A one-dimensional cluster A₃BC with contact forces

The real line holds three bosons A of mass 3, one particle B of mass 3 and one particle C of mass 2. H = Σpᵢ²/2mᵢ + Σgᵢⱼδ(xᵢ − xⱼ) over ten pairs (ħ = 1), where g(AA) = −1, g(AB) = −1, g(AC) = −2 and g(BC) = −3. Is A₃BC stable, and where is the bottom E of its spectrum?

Decimal bounds, including those on the margin of stability, are rounded outwards (lower ones down, upper ones up). Percentages come from the printed bounds.

A pair of reduced mass μ has the cusp exp(−κ|x|), with κ = −μg: κ(AA) = 1 × 3/2 = 3/2, κ(AB) = 1 × 3/2 = 3/2, κ(AC) = 2 × 6/5 = 12/5 and κ(BC) = 3 × 6/5 = 18/5. So A₂ is bound at −½ × 3/2 × 1 = −3/4, AB is bound at −½ × 3/2 × 1 = −3/4, AC is bound at −½ × 12/5 × 2 = −12/5 and BC is bound at −½ × 18/5 × 3 = −27/5.

Hall–Post: the internal kinetic energy is the sum of the pairs' relative ones with weights (mᵢ + mⱼ)/14, and each weight divides that pair's energy. That gives E ≥ −3 × (3/4)/(3/7) − 3 × (3/4)/(3/7) − 3 × (12/5)/(5/14) − (27/5)/(5/14) = −2289/50 = −45.7800.

Barta: E is at least the least Hψ/ψ of any positive ψ. The product ψ of the ten cusps cancels every δ, and decays in each gap at the rate a = Σκ of the pairs spanning it. With vᵢ = −∂ᵢ ln ψ/mᵢ, the ten orderings up to reflection have
ordering | a | v | Hψ/ψ = −Σ½mv² | probability, rounded to sum to 1
AAABC | 69/10, 54/5, 117/10, 54/5 | −23/10, −13/10, −3/10, 3/10, 27/5 | −399/10 | 0.0880
AAACB | 69/10, 54/5, 117/10, 81/10 | −23/10, −13/10, −3/10, 9/5, 27/10 | −1239/50 | 0.1173
AABAC | 69/10, 54/5, 129/10, 54/5 | −23/10, −13/10, −7/10, 7/10, 27/5 | −411/10 | 0.0798
AABCA | 69/10, 54/5, 129/10, 69/10 | −23/10, −13/10, −7/10, 3, 23/10 | −1407/50 | 0.1249
AACAB | 69/10, 54/5, 12, 81/10 | −23/10, −13/10, −3/5, 13/10, 27/10 | −243/10 | 0.1144
AACBA | 69/10, 54/5, 12, 69/10 | −23/10, −13/10, −3/5, 17/10, 23/10 | −231/10 | 0.1343
ABAAC | 69/10, 12, 129/10, 54/5 | −23/10, −17/10, −3/10, 7/10, 27/5 | −423/10 | 0.0718
ABACA | 69/10, 12, 129/10, 69/10 | −23/10, −17/10, −3/10, 3, 23/10 | −1467/50 | 0.1125
ACAAB | 69/10, 129/10, 12, 81/10 | −23/10, −3, 3/10, 13/10, 27/10 | −1527/50 | 0.0958
BAAAC | 81/10, 12, 129/10, 54/5 | −27/10, −13/10, −3/10, 7/10, 27/5 | −87/2 | 0.0612
The least value, in BAAAC, proves E ≥ −87/2 = −43.5000. The probabilities go as 1/Πa, and averaging with their unrounded values gives E ≤ −31.0206.

The v need not be a gradient. Squaring ∂ᵢ + mᵢvᵢ proves E ≥ −max Σ½mv² whenever the separation speeds of two neighbours, before and after their exchange, add up to at least −2g: 2 for AA, 2 for AB, 4 for AC and 6 for BC. The optimum rounds to this, with v reversed and negated in mirror images.
ordering | v | Σ½mv²
AAABC | −2.21, −1.21, −0.21, 0.53, 4.66 | 31.7254
AAACB | −2.45, −1.45, −0.45, 1.5, 3.37 | 31.7466
AABAC | −2.21, −1.21, −0.45, 0.81, 4.59 | 31.8783
AABCA | −2.42, −1.42, −0.74, 2.63, 2.85 | 31.73125
AACAB | −2.64, −1.64, −0.46, 1.59, 2.98 | 31.81315
AACBA | −2.66, −1.66, −0.59, 2.04, 2.65 | 31.87105
ABAAC | −2.19, −1.43, −0.19, 0.81, 4.52 | 31.7302
ABACA | −2.4, −1.71, −0.39, 2.54, 2.83 | 31.71925
ACAAB | −2.81, −2.44, 0.38, 1.38, 2.69 | 31.7251
BAAAC | −2.42, −1.18, −0.18, 0.82, 4.45 | 31.7329
In AABCA, for instance, AA has 2 × 1 = 2, AB has 0.68 + 1.32 = 2 with ABACA, BC has 3.37 + 2.63 = 6 with AACBA and CA has 0.22 + 3.78 = 4 with AABAC. Hence E ≥ −31.8783.

For an upper bound, let the rate in a gap depend freely on the two groups that it separates: a = 7.5 for A–A₂BC, 8.6 for B–A₃C, 9.6 for C–A₃B, 11.4 for A₂–ABC, 12.5 for AB–A₂C, 12.8 for AC–A₂B and 11.9 for BC–A₃.
ordering | probability, rounded to sum to 1 | v | Σ½mv² | contacts Σga
AAABC | 0.0987 | −2.5, −1.3, −1/6, 23/30, 4.8 | 35.87 | −7.5 − 11.4 − 11.9 − 28.8 = −59.6
AAACB | 0.1101 | −2.5, −1.3, −1/6, 1.65, 43/15 | 27.00 | −7.5 − 11.4 − 23.8 − 25.8 = −68.5
AABAC | 0.0917 | −2.5, −1.3, −7/15, 16/15, 4.8 | 36.98 | −7.5 − 11.4 − 12.8 − 19.2 = −50.9
AABCA | 0.1174 | −2.5, −1.3, −7/15, 2.65, 2.5 | 28.63 | −7.5 − 11.4 − 38.4 − 15 = −72.3
AACAB | 0.1048 | −2.5, −1.3, −0.55, 1.3, 43/15 | 27.07 | −7.5 − 22.8 − 25 − 8.6 = −63.9
AACBA | 0.1202 | −2.5, −1.3, −0.55, 5/3, 2.5 | 25.75 | −7.5 − 22.8 − 37.5 − 7.5 = −75.3
ABAAC | 0.0836 | −2.5, −5/3, −0.1, 16/15, 4.8 | 38.30 | −7.5 − 12.5 − 12.8 − 19.2 = −52
ABACA | 0.1071 | −2.5, −5/3, −0.1, 2.65, 2.5 | 29.95 | −7.5 − 12.5 − 25.6 − 15 = −60.6
ACAAB | 0.0934 | −2.5, −2.65, 0.1, 1.3, 43/15 | 31.27 | −15 − 25.6 − 12.5 − 8.6 = −61.7
BAAAC | 0.0730 | −43/15, −1.3, −0.1, 16/15, 4.8 | 39.62 | −8.6 − 12.5 − 12.8 − 19.2 = −53.1
The unrounded entries give E ≤ −31.3819, and sums of 3, 8 and 24 such functions, with identical particles told apart and then symmetrized, give −31.4330, −31.4872 and −31.5077 (3.7 s).

Against E ≤ −31.5077, relative gaps are 45% for Hall–Post, 38% for Barta and 0.83% for the unrounded v, whose bound is −31.7682 (30 ms). Uncertified, the optimum's multipliers (and the trial state) give probability 0.107 (0.117) to AACBA, 0.110 (0.115) to AABCA and 0.102 (0.107) to ABACA, the trial state's three likeliest orderings, while ⟨δ⟩ is 3.66 (3.72) for AA, 3.81 (3.90) for AB, 4.33 (4.22) for AC and 5.05 (4.96) for BC.

The same bound on the fragments gives thresholds of at least −19.3233 for A + A₂BC, at least −15.2709 for B + A₃C, at least −11.5296 for A₂ + ABC, −42/5 for BC + A₃, at least −8.0046 for AB + A₂C, −15/2 for C + A₃B and −27/5 for AC + A₂B. So A₃BC is stable, by at least 12.1844, or about 39% of |E|.